Local-energy lower bounds in the S sector of charges −1, −1, +2 with masses 3, 1, 12

Particles 1, 2 and 3 have charges −1, −1, +2 and masses 3, 1, 12, and move in continuous space. With ħ = 1,
H = p₁²/6 + p₂²/2 + p₃²/24 − 2/r₁ − 2/r₂ + 1/r₁₂,
where r₁ and r₂ are measured from particle 3 and p₃ = −p₁ − p₂.
The S sector has L = 0 and even parity. Its continuum starts at E∞ = −4.8, the 1s energy of the pair (1, 3), whose reduced mass is 2.4. Bound the bottom E₁ of its spectrum from below without knowing any higher level, with gaps relative to the binding energy B = E∞ − E₁.

Bounds and the final range are rounded outwards (lower ends down, upper ends up). Gaps come from the printed numbers.

Barta's inequality. Take φ = exp(−S), which needn't be normalizable. Writing ψ = φf gives ⟨H⟩ = ∫ |φ|² Σᵢ|∇ᵢf|²/(2mᵢ) + ⟨Hφ/φ⟩, so E₁ is at least the infimum of the local energy Hφ/φ = V + Σᵢ(ΔᵢS − |∇ᵢS|²)/(2mᵢ). The poles of the potential V cancel if S's slope in each distance is exactly that pair's reduced mass times its attraction, here 2.4 × 2, (12/13) × 2 and −0.75 × 1. That gives S₀ = 4.8r₁ + (24/13)r₂ − 0.75r₁₂ and, with θᵢ the angle at particle i,
Hφ/φ = −3651/520 + 1.2 cos θ₁ + (18/13) cos θ₂ − (48/65) cos θ₃.
This is least on a straight line, since a stationary triangle would need all three cosines' coefficients to share a strict sign. With particle 1, 2 or 3 in the middle it is −7.575, −4131/520 or −1923/520, so E₁ ≥ −4131/520. Dropping the repulsion and p₃² gives −8, which is worse. From above, 126 Hylleraas terms give E₁ ≤ −5.3312, which sets the scale B ≈ 0.5312.

Cubic corrections. Take S = S₀ + P/(ℓ² + r₁² + r₂²) with ℓ = 1, where the cubic P leaves those slopes unchanged wherever two particles meet. Hφ/φ is concave in P, so the best P solves a convex problem. Its terms were dropped one at a time, always the one least missed on a sample of triangles. The table admits them in the reverse order, and gives the best bound so far:
term added | E₁ ≥ | gap/B
r₁₂² | −4131/520 | 4.9
r₁³ | −4131/520 | 4.9
r₂³ | −7.05 | 3.2
r₂(r₁² − r₁₂²) | −6.38 | 2.0
r₁(r₂² − r₁₂²) | −6.22 | 1.7
r₁₂³ | −6.183 | 1.6
[r₁r₂(r₁ + r₂ − r₁₂) + r₁₂(r₁² + r₂²)/2] | −5.92 | 1.1
r₁² | −5.908 | 1.1
r₂² | −5.869 | 1.0
r₁₂(r₁² − r₂²) | −5.867 | 1.0
With all the terms, ℓ = 0.2 gives −6.123, ℓ = 0.5 gives −5.948 and ℓ = 3 gives −6.128.

Certificates. Clearing denominators turns Hφ/φ − E into a polynomial of degree 11, and its Bernstein coefficients are checked to be nonnegative on boxes of size and shape that cover all triangles, however large. With P's coefficients rounded, which can cost a little,
P = 0.69r₁₂² − 1.5r₁³ − 1.2r₂³ proves E₁ ≥ −7.07;
P = 0.55r₁₂² − r₁³ − 0.61r₂³ − 0.41r₂(r₁² − r₁₂²) proves E₁ ≥ −6.39;
P = 0.553r₁₂² − 1.57r₁³ − 1.06r₂³ − 0.557r₁₂³ − 0.648r₁(r₂² − r₁₂²) − 0.909r₂(r₁² − r₁₂²) + 0.98[r₁r₂(r₁ + r₂ − r₁₂) + r₁₂(r₁² + r₂²)/2] proves E₁ ≥ −5.922. On a few triangles, the local energy of S₀ compares as follows with that for the last P, whose three parts use the unrounded slopes:
r₁, r₂, r₁₂ | Hφ/φ for S₀ | S's three slopes | V | terms linear in S | quadratic term | Hφ/φ
0.3, 0.6, 0.6 | −5.69 | 4.61, 1.41, −0.0646 | −8.333 | 8.301 | −5.534 | −5.566
0.3, 1.5, 1.2 | −7.58 | 4.80, 0.734, 0.258 | −7.17 | 7.39 | −5.20 | −4.98
0.6, 0.3, 0.3 | −7.94 | 3.90, 1.81, −0.321 | −6.67 | 7.83 | −5.77 | −4.61
0.6, 0.9, 1.2 | −4.80 | 4.27, 1.34, 0.108 | −4.722 | 3.836 | −4.881 | −5.767
0.6, 3, 3 | −5.62 | 4.84, 0.708, 0.196 | −3.67 | 3.59 | −5.37 | −5.45
0.9, 1.2, 1.5 | −5.19 | 4.01, 1.28, 0.162 | −3.22 | 2.41 | −4.55 | −5.36
1.5, 0.6, 1.2 | −6.82 | 3.12, 2.06, 0.0698 | −3.8333 | 4.5065 | −4.7044 | −4.0312
1.8, 2.4, 3 | −5.19 | 3.91, 1.28, 0.104 | −1.61 | 1.07 | −4.26 | −4.80

What holds the cubic bound down at ℓ = 1. The dual optimum (uncertified) is a distribution over the triangles where Hφ/φ is least. Each row merges nearby triangles and shows the heaviest:
weight | r₁, r₂, r₁₂
55% | 0.43, 0.93, 1.19
20% | 0.034, 0.659, 0.625 (flat)
9% | infinitely large, as 1.00 : 1.00 : ≈ 0 (flat)
6% | 0.444, ≈ 0, 0.444 (flat)
4% | 0.268, 0.268, ≈ 0 (flat)
2% | infinitely large, as 1.00 : 0.60 : 0.40 (flat)
4% | all others

Higher degrees. Take S = S₀ + P/(ℓ² + r₁² + r₂²)ⁿ, with P of degree 2n + 1 and ℓ from a coarse scan:
n | coefficients | ℓ | E₁ ≥ | gap/B | seconds
1 | 10 | 1 | −5.867 | 1.0 | 2
2 | 40 | 0.5 | −5.3915 | 0.11 | 8
3 | 98 | 0.5 | −5.342 | 0.020 | 60
So −5.342 ≤ E₁ ≤ −5.3312. The binding energy lies between 0.5312 and 0.5420.